The spin of five strongly repelling electrons on an eight-dot piece of the triangular lattice

The dots, with one orbital each, lie on a triangular grid:

 1   2       3
   4   5   6   7
             8

The 11 nearest-neighbour bonds are 1–2, 4–5–6–7–8, 1–4, 2–4, 2–5, 3–6, 3–7 and 6–8. The Hamiltonian is H = −t Σ hᵢⱼ + U Σ nᵢ↑nᵢ↓, where hᵢⱼ = Σσ (c†ᵢσ cⱼσ + h.c.) hops along a bond. Here t = 1, so energies are in units of t.

This finite Hubbard model holds five electrons, and E(S) is its lowest energy with total spin S. Which spin does the ground state have at large U, and from which U on can that be proved?

Each U that suffices for the proof is rounded up, as are bounds marked ≤. Ratios come from the printed numbers.

The one-electron levels are −2.8723, −2.3703, −0.2032, 0, 1 (twice), 1.4458 and 2. The fully polarized state fills the lowest five, for an energy of −4.4458 at any U. Let T be the hopping, P project on states with no doubly occupied dot, and Q = 1 − P. At U = ∞ only PTP is left.

S | multiplets in P | in Q | lowest of T | lowest of PTP
1/2 | 280 | 728 | −10.6884 | −5.9323
3/2 | 224 | 280 | −8.3181 | −5.4622
5/2 | 56 | 0 | −4.4458 | −4.4458

The doublet wins at U = ∞, and since that state feels no repulsion, its energy E* ≈ −5.9323 is an upper bound at every U. For another spin, let γ be the height of PTP above E*, and κ the depth of T below E*, so that Q(H − E*)Q ≥ U − κ. With B = QTP, the Schur complement shows that this spin lies above E* once U > κ + ‖B(PTP − E*)⁻¹B†‖, and more crudely once U > κ + ‖B‖²/γ. For S = 3/2 the crude value is about 2.3858 + 13.28/0.4701. Keeping all of QHQ gives the exact U at which the spin passes E*. Each value is rounded up and verified (0.2 s in all), and covers every larger U. S = 5/2 has no states in Q, and stays above E*.

S | κ | γ | ‖B‖² | U that suffices: crude | with the resolvent | with all of QHQ
3/2 | 2.3858 | 0.4701 | 13.28 | 30.7 | 25.2 | 20.2

So the ground state is a doublet for every U ≥ 20.2. The crude test asks for 1.52 times that, and the resolvent for 1.25 times. The doublet's own energy is lower at finite U, and an upper bound found at one U holds for all smaller U. Using it in place of E* extends the proof a step at a time.

from U | E(1/2) ≤ | first other spin to reach it | proved down to U
20.2 | −6.7870 | 3/2 | 5.39
5.39 | −8.2483 | 3/2 | 0.15
0.15 | −10.5776 | none | 0

Together these prove S = 1/2 for all U ≥ 0. Uncertified values of E(S) − E*, for the spins that depend on U, are:

U | S = 1/2 | S = 3/2
1 | −4.076 | −1.954
2 | −3.523 | −1.604
5 | −2.417 | −0.916
10 | −1.529 | −0.386
20 | −0.862 | −0.004
50 | −0.369 | 0.269
100 | −0.188 | 0.368

Other electron numbers N < 8 go the same way. Near ties at U = ∞ are left undecided.

N | E* | other S | κ | γ | ‖B‖² | U with the resolvent | with all of QHQ
2 | −5.2681 (S = 0) | 1 | −0.0255 | 0.0255 | 0.00 | 0 | 0
3 | −6.2887 (S = 1/2) | 3/2 | −0.8429 | 0.8429 | 0.00 | 0 | 0
4 | −6.9134 (S = 0) | 1 | 1.4047 | 0.7778 | 12.99 | 13.4 | 8.13
4 | the same | 2 | −1.4676 | 1.4676 | 0.00 | 0 | 0
6 | −4.775 (S = 0 or 1, within 0.01) | – | – | – | – | – | –
7 | −2.638 (S = 1/2 or 3/2, within 0.01) | – | – | – | – | – | –